Do the charges −1, −1 and 1.1 bind at masses 1, 2/3 and 1/4?

In the 3D continuum (ħ = 1), three particles with masses 1, 2/3 and 1/4 and charges −1, −1 and 1.1 have
H = p₁²/2 + 3p₂²/4 + 2p₃² + 1/r₁₂ − 1.1/r₁₃ − 1.1/r₂₃.
E is the bottom of the spectrum at zero total momentum.

Final and intermediate bounds are rounded outwards (lower ones down, upper ones up), with their coefficients rounded in the safe direction. Percentages come from the printed numbers.

1. The threshold. The atom 13 has reduced mass 0.2 and energy −0.121 and the atom 23 has reduced mass 2/11 and energy −0.11, so binding means E < −0.121. Far away, particle 2 feels −1/(10r), which guarantees some binding but not how much.

2. One exponential. Any state's mean energy bounds E from above. Put r₁₂ = x + y, r₁₃ = x + z, r₂₃ = y + z, with volume r₁₂r₁₃r₂₃ dx dy dz. For the weight exp(−αx − βy − γz), let Π = αβγ. In units of 1/Π³, the overlap (the integral of 1) is 2(α + β + γ)(αβ + αγ + βγ) − 4Π, and the integral of 1/r₁₂ is 2α²β² + (α + β + γ)Π. By parts, ψ = e^(−F) has ⟨p²⟩ = ⟨∇²F⟩/2. Between two exponentials with exponents a, b and a′, b′ at a particle, its p² gives (a + b)(a′ + b′) − (ab′ + a′b)(1 − cos θ), with θ the angle there, and the integral of 1 − cos θ₁ is 4α²(β + γ). Take ψ = exp(−r₁₂/2 − 11r₁₃/2 − r₂₃/2).
ψ² has (α, β, γ) = (12, 2, 12), Π = 288 and overlap 2·26·192 − 4·288 = 8832. 1/r₁₂ gives 2·24² + 7488 = 8640, 1/r₁₃ gives 2·144² + 7488 = 48960 and 1/r₂₃ gives 2·24² + 7488 = 8640.
Then p₁² gives (1/2)·8640 + (11/2)·48960 = 273600, p₂² gives (1/2)·8640 + (1/2)·8640 = 8640 and p₃² gives (11/2)·48960 + (1/2)·8640 = 273600. The kinetic energy is (1/2)·273600 + (3/4)·8640 + 2·273600 = 690480 and the net attraction is −8640 + 1.1·48960 + 1.1·8640 = 54720.
Multiplying the exponents by λ gives ⟨H⟩ ≤ 78.1794λ² − 6.19565λ. At λ ≈ 0.03962, E ≤ −6.19565²/(4·78.1794) ≤ −0.12274. That is 1.4% below −0.121.

3. Two exponentials. Take ψ = φ + χ, with φ = exp(−3r₁₃ − 7r₂₃) and χ = exp(−r₁₂ − 7r₁₃ − r₂₃).
φ² has (α, β, γ) = (6, 14, 20), Π = 1680 and overlap 2·40·484 − 4·1680 = 32000. 1/r₁₂ gives 2·84² + 67200 = 81312, 1/r₁₃ gives 2·120² + 67200 = 96000 and 1/r₂₃ gives 2·280² + 67200 = 224000.
Then p₁² gives 3·96000 = 288000, p₂² gives 7·224000 = 1568000 and p₃² gives 3·96000 + 7·224000 = 1856000. The kinetic energy is (1/2)·288000 + (3/4)·1568000 + 2·1856000 = 5032000 and the net attraction is −81312 + 1.1·96000 + 1.1·224000 = 270688.
φχ has (α, β, γ) = (11, 9, 18), Π = 1782 and overlap 2·38·459 − 4·1782 = 27756. 1/r₁₂ gives 2·99² + 67716 = 87318, 1/r₁₃ gives 2·198² + 67716 = 146124 and 1/r₂₃ gives 2·162² + 67716 = 120204. The three 1 − cos θ give 13068, 9396 and 25920.
Then p₁² gives 24·27756 − 3·13068 = 626940, p₂² gives 14·27756 − 7·9396 = 322812 and p₃² gives 80·27756 − 52·25920 = 872640. The kinetic energy is (1/2)·626940 + (3/4)·322812 + 2·872640 = 2300859 and the net attraction is −87318 + 1.1·146124 + 1.1·120204 = 205642.8.
χ² has (α, β, γ) = (16, 4, 16), Π = 1024 and overlap 2·36·384 − 4·1024 = 23552. 1/r₁₂ gives 2·64² + 36864 = 45056, 1/r₁₃ gives 2·256² + 36864 = 167936 and 1/r₂₃ gives 2·64² + 36864 = 45056.
Then p₁² gives 45056 + 7·167936 = 1220608, p₂² gives 45056 + 45056 = 90112 and p₃² gives 7·167936 + 45056 = 1220608. The kinetic energy is (1/2)·1220608 + (3/4)·90112 + 2·1220608 = 3119104 and the net attraction is −45056 + 1.1·167936 + 1.1·45056 = 189235.2.
Relative to φ², the other two have the weights 2·(280/297)³ ≈ 1.675848 and (105/64)³ ≈ 4.415989. The sums are about 182520.2 for the norm, 22661820 for the kinetic energy and 1450975 for the attraction.
Multiplying the exponents by λ gives ⟨H⟩ ≤ 124.161λ² − 7.94966λ. At λ ≈ 0.03201, E ≤ −7.94966²/(4·124.161) ≤ −0.12724.

Result: E ≤ −0.12724. The system is bound by at least 0.12724 − 0.121 = 0.00624, or about 5.2% of the atom's binding energy. A large basis gives −0.13202 (uncertified), so the proof finds about 57% of the binding.
Step 3's state has ⟨1/r₁₂⟩ ≤ 0.0749, ⟨1/r₁₃⟩ ≈ 0.190 and ⟨1/r₂₃⟩ ≈ 0.110. So it stays below −0.121 while the coefficient of 1/r₁₂ is under 1 + 0.00624/0.0749 ≥ 1.083.

Second case. Three particles with masses 1, 2/3 and 1/4 and charges −1, −0.95 and 1.1 have
H = p₁²/2 + 3p₂²/4 + 2p₃² + 0.95/r₁₂ − 1.1/r₁₃ − 1.045/r₂₃.

1. The threshold. The atom 13 has reduced mass 0.2 and energy −0.121 and the atom 23 has reduced mass 2/11 and energy −0.099275, so binding means E < −0.121. Far away, particle 2 feels −0.095/r, which guarantees some binding but not how much.

2. One exponential. Take ψ = exp(−r₁₂/2 − 11r₁₃/2 − r₂₃/2).
ψ² has (α, β, γ) = (12, 2, 12), Π = 288 and overlap 2·26·192 − 4·288 = 8832. 1/r₁₂ gives 2·24² + 7488 = 8640, 1/r₁₃ gives 2·144² + 7488 = 48960 and 1/r₂₃ gives 2·24² + 7488 = 8640.
Then p₁² gives (1/2)·8640 + (11/2)·48960 = 273600, p₂² gives (1/2)·8640 + (1/2)·8640 = 8640 and p₃² gives (11/2)·48960 + (1/2)·8640 = 273600. The kinetic energy is (1/2)·273600 + (3/4)·8640 + 2·273600 = 690480 and the net attraction is −0.95·8640 + 1.1·48960 + 1.045·8640 = 54676.8.
Multiplying the exponents by λ gives ⟨H⟩ ≤ 78.1794λ² − 6.19076λ. At λ ≈ 0.03959, E ≤ −6.19076²/(4·78.1794) ≤ −0.12255. That is 1.3% below −0.121.

3. Two exponentials. Take ψ = φ + 0.9χ, with φ = exp(−4r₁₃ − 8r₂₃) and χ = exp(−r₁₂ − 8r₁₃ − r₂₃).
φ² has (α, β, γ) = (8, 16, 24), Π = 3072 and overlap 2·48·704 − 4·3072 = 55296. 1/r₁₂ gives 2·128² + 147456 = 180224, 1/r₁₃ gives 2·192² + 147456 = 221184 and 1/r₂₃ gives 2·384² + 147456 = 442368.
Then p₁² gives 4·221184 = 884736, p₂² gives 8·442368 = 3538944 and p₃² gives 4·221184 + 8·442368 = 4423680. The kinetic energy is (1/2)·884736 + (3/4)·3538944 + 2·4423680 = 11943936 and the net attraction is −0.95·180224 + 1.1·221184 + 1.045·442368 = 534364.16.
φχ has (α, β, γ) = (13, 10, 21), Π = 2730 and overlap 2·44·613 − 4·2730 = 43024. 1/r₁₂ gives 2·130² + 120120 = 153920, 1/r₁₃ gives 2·273² + 120120 = 269178 and 1/r₂₃ gives 2·210² + 120120 = 208320. The three 1 − cos θ give 20956, 13600 and 40572.
Then p₁² gives 36·43024 − 4·20956 = 1465040, p₂² gives 16·43024 − 8·13600 = 579584 and p₃² gives 108·43024 − 68·40572 = 1887696. The kinetic energy is (1/2)·1465040 + (3/4)·579584 + 2·1887696 = 4942600 and the net attraction is −0.95·153920 + 1.1·269178 + 1.045·208320 = 367566.2.
χ² has (α, β, γ) = (18, 4, 18), Π = 1296 and overlap 2·40·468 − 4·1296 = 32256. 1/r₁₂ gives 2·72² + 51840 = 62208, 1/r₁₃ gives 2·324² + 51840 = 261792 and 1/r₂₃ gives 2·72² + 51840 = 62208.
Then p₁² gives 62208 + 8·261792 = 2156544, p₂² gives 62208 + 62208 = 124416 and p₃² gives 8·261792 + 62208 = 2156544. The kinetic energy is (1/2)·2156544 + (3/4)·124416 + 2·2156544 = 5484672 and the net attraction is −0.95·62208 + 1.1·261792 + 1.045·62208 = 293880.96.
Relative to φ², the other two have the weights 1.8·(512/455)³ ≈ 2.5647687 and 0.81·(64/27)³ ≈ 10.787819. The sums are about 513614 for the norm, 83788200 for the kinetic energy and 4647420 for the attraction.
Multiplying the exponents by λ gives ⟨H⟩ ≤ 163.135λ² − 9.04846λ. At λ ≈ 0.02773, E ≤ −9.04846²/(4·163.135) ≤ −0.12547.

Result: E ≤ −0.12547. The system is bound by at least 0.12547 − 0.121 = 0.00447, or about 3.7% of the atom's binding energy. A large basis gives −0.12920 (uncertified), so the proof finds about 55% of the binding.
Step 3's state has ⟨1/r₁₂⟩ ≤ 0.0673, ⟨1/r₁₃⟩ ≈ 0.202 and ⟨1/r₂₃⟩ ≈ 0.0890. So it stays below −0.121 while the coefficient of 1/r₁₂ is under 0.95 + 0.00447/0.0673 ≥ 1.016.